Completing the square for a Coulomb potential with a 1/r⁶ core in three dimensions

(a) A particle in three dimensions has H = −∇² + V with V = 1/r⁶ − 20/r (ħ²/2m = 1). E₀ is its lowest energy with angular momentum ℓ = 1. Bound E₀ from below by factorizing H, and from above by a trial state.
(b) As in (a), with V = 2/r⁶ − 20/r.
(c) As in (a), with V = 4/r⁶ − 20/r.

Bounds are rounded outwards (lower ones down, upper ones up). Gaps, and the percentages by which bounds miss, come from the rounded numbers as printed.

(a) Writing ψ = rYf(r), with Y a spherical harmonic, makes f a radial function in 5 dimensions, with ∇²f = f″ + 4f′/r and weight r⁴.

For real W(r), integrating ‖f′ + Wf‖² by parts gives H = A†A + U, with A = d/dr + W and U = V + div W − W², where div W = W′ + 4W/r (it is enough to treat f that vanish near r = 0). As A†A ≥ 0, E₀ ≥ inf U, and a number lies under U if the difference can be written with no negative term.

With W = a, U = −a² + (4a − 20)/r + 1/r⁶, and inf U is largest near a = 2.26. For W = 2,
  div W = 8/r and W² = 4
  U = −4 − 12/r + 1/r⁶
  r⁶(U + 16) = 12r⁶ − 12r⁵ + 1 = (r − 5/6)²(12r⁴ + 8r³ + 5r² + 25r/9 + 125/108) + 763/3888 ≥ 0
so E₀ ≥ −16.

With W = b + a/r², U = −b² + (4b − 20)/r − 2ab/r² + 2a/r³ − a²/r⁴ + 1/r⁶, and inf U is largest near a = −1.68 and b = 3.25. For W = 13/4 − 5/(3r²),
  div W = 13/r − 10/(3r³) and W² = 169/16 − 65/(6r²) + 25/(9r⁴)
  U = −169/16 − 7/r + 65/(6r²) − 10/(3r³) − 25/(9r⁴) + 1/r⁶
  r⁶(U + 3445/288) = 403r⁶/288 − 7r⁵ + 65r⁴/6 − 10r³/3 − 25r²/9 + 1 = r(r − 4/5)²[(r − 2)²(403r/288 + 301/360) + 121r/1800 + 61/750] + (457/375)(r − 9/10)² + 31r/28125 + 161/12500 ≥ 0
so E₀ ≥ −3445/288 > −11.97.

Upper bound. The mean energy of any trial state is at least E₀. Take f = φ = r⁵ e^(−6r), so that f′/φ = 5/r − 6. Averaging over the normalized φ², ⟨rⁿ⁺¹⟩/⟨rⁿ⟩ = (n + 15)/12, so ⟨1/r⁶⟩ = 6912/5005, ⟨1/r²⟩ = 72/91 and ⟨1/r⟩ = 6/7. Then
  kinetic = ⟨36 − 60/r + 25/r²⟩ = 36 − 360/7 + 1800/91 = 396/91
  potential = ⟨−20/r + 1/r⁶⟩ = −120/7 + 6912/5005 = −78888/5005
and E₀ ≤ 396/91 − 78888/5005 = −57108/5005 < −11.41.

So −11.97 ≤ E₀ ≤ −11.41, a gap of 5.8% of the height above the bottom of the well (9.61). Numerically (uncertified) E₀ ≈ −11.590. On the same scale the lower bounds −16.00 and −11.97 miss it by 46% and 4.0%, and the upper by 1.9%. In the numerical state, and for the last W, ⟨A†A⟩ makes up 23% of E₀ + 3445/288 and ⟨U + 3445/288⟩ the other 77%.

(b) With W = a, U = −a² + (4a − 20)/r + 2/r⁶, and inf U is largest near a = 2.00. For W = 2,
  div W = 8/r and W² = 4
  U = −4 − 12/r + 2/r⁶
  r⁶(U + 14) = 10r⁶ − 12r⁵ + 2 = (r − 1)²(10r⁴ + 8r³ + 6r² + 4r + 2) ≥ 0
so E₀ ≥ −14.

With W = b + a/r², U = −b² + (4b − 20)/r − 2ab/r² + 2a/r³ − a²/r⁴ + 2/r⁶, and inf U is largest near a = −2.13 and b = 3.08. For W = 49/16 − 33/(16r²),
  div W = 49/(4r) − 33/(8r³) and W² = 2401/256 − 1617/(128r²) + 1089/(256r⁴)
  U = −2401/256 − 31/(4r) + 1617/(128r²) − 33/(8r³) − 1089/(256r⁴) + 2/r⁶
  r⁶(U + 523/48) = 1165r⁶/768 − 31r⁵/4 + 1617r⁴/128 − 33r³/8 − 1089r²/256 + 2 = (r − 1)²[(r − 2)²(1165r²/768 + 173r/128 + 95/192) + 135r²/256 + 17r/32] + 1/48 ≥ 0
so E₀ ≥ −523/48 > −10.90.

Upper bound. Take f = φ = r^(9/2) e^(−5r), so that f′/φ = 9/(2r) − 5. Averaging over the normalized φ², ⟨rⁿ⁺¹⟩/⟨rⁿ⟩ = (n + 14)/10, so ⟨1/r⁶⟩ = 3125/3861, ⟨1/r²⟩ = 25/39 and ⟨1/r⟩ = 10/13. Then
  kinetic = ⟨25 − 45/r + 81/(4r²)⟩ = 25 − 450/13 + 675/52 = 175/52
  potential = ⟨−20/r + 2/r⁶⟩ = −200/13 + 6250/3861 = −53150/3861
and E₀ ≤ 175/52 − 53150/3861 < −10.40.

So −10.90 ≤ E₀ ≤ −10.40, a gap of 6.3% of the height above the bottom of the well (7.88). Numerically (uncertified) E₀ ≈ −10.577. On the same scale the lower bounds −14.00 and −10.90 miss it by 43% and 4.1%, and the upper by 2.2%. In the numerical state, and for the last W, ⟨A†A⟩ makes up 26% of E₀ + 523/48 and ⟨U + 523/48⟩ the other 74%.

(c) With W = a, U = −a² + (4a − 20)/r + 4/r⁶, and inf U is largest near a = 1.77. For W = 2,
  div W = 8/r and W² = 4
  U = −4 − 12/r + 4/r⁶
  r⁶(U + 116/9) = 80r⁶/9 − 12r⁵ + 4 = (r − 9/8)²(80r⁴/9 + 8r³ + 27r²/4 + 81r/16 + 729/256) + 6487/16384 ≥ 0
so E₀ ≥ −116/9 > −12.89.

With W = b + a/r², U = −b² + (4b − 20)/r − 2ab/r² + 2a/r³ − a²/r⁴ + 4/r⁶, and inf U is largest near a = −2.70 and b = 2.92. For W = 29/10 − 13/(5r²),
  div W = 58/(5r) − 26/(5r³) and W² = 841/100 − 377/(25r²) + 169/(25r⁴)
  U = −841/100 − 42/(5r) + 377/(25r²) − 26/(5r³) − 169/(25r⁴) + 4/r⁶
  r⁶(U + 247/25) = 147r⁶/100 − 42r⁵/5 + 377r⁴/25 − 26r³/5 − 169r²/25 + 4 = (r − 7/6)²[r(r − 9/4)²(147r/100 + 329/200) + (2309/1600)(r − 4/3)² + 15679r/28800 + 16459/44100] + 2449r²/423360 + 8651r/453600 ≥ 0
so E₀ ≥ −247/25 = −9.88.

Upper bound. Take f = φ = r^(13/2) e^(−6r), so that f′/φ = 13/(2r) − 6. Averaging over the normalized φ², ⟨rⁿ⁺¹⟩/⟨rⁿ⟩ = (n + 18)/12, so ⟨1/r⁶⟩ = 2592/7735, ⟨1/r²⟩ = 9/17 and ⟨1/r⟩ = 12/17. Then
  kinetic = ⟨36 − 78/r + 169/(4r²)⟩ = 36 − 936/17 + 1521/68 = 225/68
  potential = ⟨−20/r + 4/r⁶⟩ = −240/17 + 10368/7735 = −98832/7735
and E₀ ≤ 225/68 − 98832/7735 < −9.46.

So −9.88 ≤ E₀ ≤ −9.46, a gap of 6.5% of the height above the bottom of the well (6.45). Numerically (uncertified) E₀ ≈ −9.615. On the same scale the lower bounds −12.89 and −9.88 miss it by 51% and 4.1%, and the upper by 2.4%. In the numerical state, and for the last W, ⟨A†A⟩ makes up 27% of E₀ + 247/25 and ⟨U + 247/25⟩ the other 73%.